Local energies of the spin-1 XYZ J₁–J₂ chain

Each site n ∈ ℤ has a spin Sₙ of length 1 (ħ = 1), and

H = Σₙ [SˣₙSˣₙ₊₁ + 0.75 (SʸₙSʸₙ₊₁ + SˣₙSˣₙ₊₂) + 0.4 SᶻₙSᶻₙ₊₁ + 0.5625 SʸₙSʸₙ₊₂ + 0.3 SᶻₙSᶻₙ₊₂].

Bound the ground-state energy per site, e, by Barta's inequality with Jastrow functions.

Bounds are rounded outwards (lower ones down, upper ones up), but a fraction's decimal after ≈ is rounded to the nearest. Gaps come from the printed bounds.

No pattern of turns by π about z, repeating every one or two sites, makes all off-diagonal elements negative. So replace each by minus its size, which gives an energy e′ ≤ e. The gaps below include e − e′. The ground state is then nonnegative, so for any ψ > 0, e′ is an average of the local energy Hψ/ψ per site over configurations, and at least its minimum. For spins of length s and z component m, put ψ = φ Π √binomial(2s, s + m). A step from m to m ± 1 then contributes s ∓ m in place of a square root. In patterns, +, 0 and − are m = 1, 0 and −1.

For φ = 1 the local energy is 0.2625 on the repeated pattern +, −1.75 on 0, −1.31875 on +0, −2.0375 on +−, −581/240 on ++−, −2.18125 on ++0− and −2.6125 on ++−−, and a search of all patterns finds nothing lower than −2.6125.

For φ = Πₙ u^((Sᶻₙ)²), lowering Sᶻₙ and lowering Sᶻₙ₊₁ multiplies φ by u^(−2Sᶻₙ − 2Sᶻₙ₊₁ + 2); lowering Sᶻₙ and raising Sᶻₙ₊₁, by u^(−2Sᶻₙ + 2Sᶻₙ₊₁ + 2); lowering Sᶻₙ and lowering Sᶻₙ₊₂, by u^(−2Sᶻₙ − 2Sᶻₙ₊₂ + 2); lowering Sᶻₙ and raising Sᶻₙ₊₂, by u^(−2Sᶻₙ + 2Sᶻₙ₊₂ + 2) (with the values before the move).

pattern | local energy | at u = 9/8
+ | 0.7 − 0.4375u⁻² | 0.3543
0 | −1.75u² | −2.2148
+0 | −0.85 − 0.09375u⁻² − 0.375u² | −1.3987
+− | −0.1 − 1.9375u⁻² | −1.6309
+0− | −1.4 − (49/48)u⁻² | −2.2066
+0−0 | −1.15 − 0.65625u⁻² − 0.375u² | −2.1431

Each piece of the local energy depends on at most three consecutive spins, so a configuration is a path through overlapping words, and the lowest is a cycle. The table shows a few, including the lowest from a search of them all, the pattern 0, so e ≥ −567/256 ≈ −2.2148.

For φ = Πₙ u^(SᶻₙSᶻₙ₊₁) v^(SᶻₙSᶻₙ₊₂), lowering Sᶻₙ and lowering Sᶻₙ₊₁ multiplies φ by u^(−Sᶻₙ₋₁ − Sᶻₙ − Sᶻₙ₊₁ − Sᶻₙ₊₂ + 1) v^(−Sᶻₙ₋₂ − Sᶻₙ₋₁ − Sᶻₙ₊₂ − Sᶻₙ₊₃); lowering Sᶻₙ and raising Sᶻₙ₊₁, by u^(−Sᶻₙ₋₁ + Sᶻₙ − Sᶻₙ₊₁ + Sᶻₙ₊₂ − 1) v^(−Sᶻₙ₋₂ + Sᶻₙ₋₁ − Sᶻₙ₊₂ + Sᶻₙ₊₃); lowering Sᶻₙ and lowering Sᶻₙ₊₂, by u^(−Sᶻₙ₋₁ − 2Sᶻₙ₊₁ − Sᶻₙ₊₃) v^(−Sᶻₙ₋₂ − Sᶻₙ − Sᶻₙ₊₂ − Sᶻₙ₊₄ + 1); lowering Sᶻₙ and raising Sᶻₙ₊₂, by u^(−Sᶻₙ₋₁ + Sᶻₙ₊₃) v^(−Sᶻₙ₋₂ + Sᶻₙ − Sᶻₙ₊₂ + Sᶻₙ₊₄ − 1).

pattern | local energy | at u = 17/20, v = 8/9
+ | 0.7 − 0.1875u⁻⁴v⁻³ − 0.25u⁻³v⁻⁴ | −0.4635
0 | −0.875u⁻¹ − 0.65625v⁻¹ − 0.09375v − 0.125u | −1.9573
+0 | 0.15 − (3/128)(u⁻⁴v + u⁴v) − 0.125u⁻¹v⁻² − 0.09375v⁻³ − (21/64)v⁻¹ − 0.875uv⁻² | −1.5308
+− | −0.1 − 1.75u³v⁻⁴ − 0.1875u⁴v⁻³ | −1.9609
++−− | −0.3 − 0.875u⁻¹v⁴ − 1.3125v³ − 0.125uv⁴ | −1.9308
++0−− | −0.3625 − 0.35u⁻²v² − 0.2625u⁻²v³ − 0.875u⁻¹v² − 0.0875v² − 0.1v³ | −1.9532

With words of seven spins, the search finds no cycle below the pattern +−, so e ≥ −1.9609.

A matrix-product state of bond dimension 32 gives e ≤ −0.939. Each row below optimizes one factor for every product of z components of its type and of even degree. The factors printed above were simplified, so a row of the same type can do better. A gap is the distance to −0.939 as a fraction of |e| ≈ 0.939.

products | factors | e ≥ | gap | some lowest patterns | time
one site | 1 | −2.209 | 135% | 0, +−0 | 0.01 s
pairs, distance ≤ 1 | 2 | −2.185 | 133% | 0, +0−, +−0 | 0.01 s
pairs, distance ≤ 2 | 3 | −1.954 | 108% | 0, +−, ++−− | 0.04 s
pairs, distance ≤ 3 | 4 | −1.936 | 106% | 0, ++−−, +−+−0 | 0.3 s
degree ≤ 4, distance ≤ 2 | 8 | −1.946 | 107% | 0, +−, ++−− | 0.09 s
degree ≤ 4, distance ≤ 3 | 17 | −1.923 | 105% | 0, +−0, +00−0 | 1 s

So local energies and that state give −1.923 ≤ e ≤ −0.939. The lower bound comes from the optimized factors of the row “degree ≤ 4, distance ≤ 3”, by a separate certificate that is not printed. For comparison, locally translation-invariant density matrices on four spins give e ≥ −1.101 (0.09 s), a gap of 0.162, which is 6.1 times narrower than the 0.984 of local energies. Altogether, with those density matrices, −1.101 ≤ e ≤ −0.939.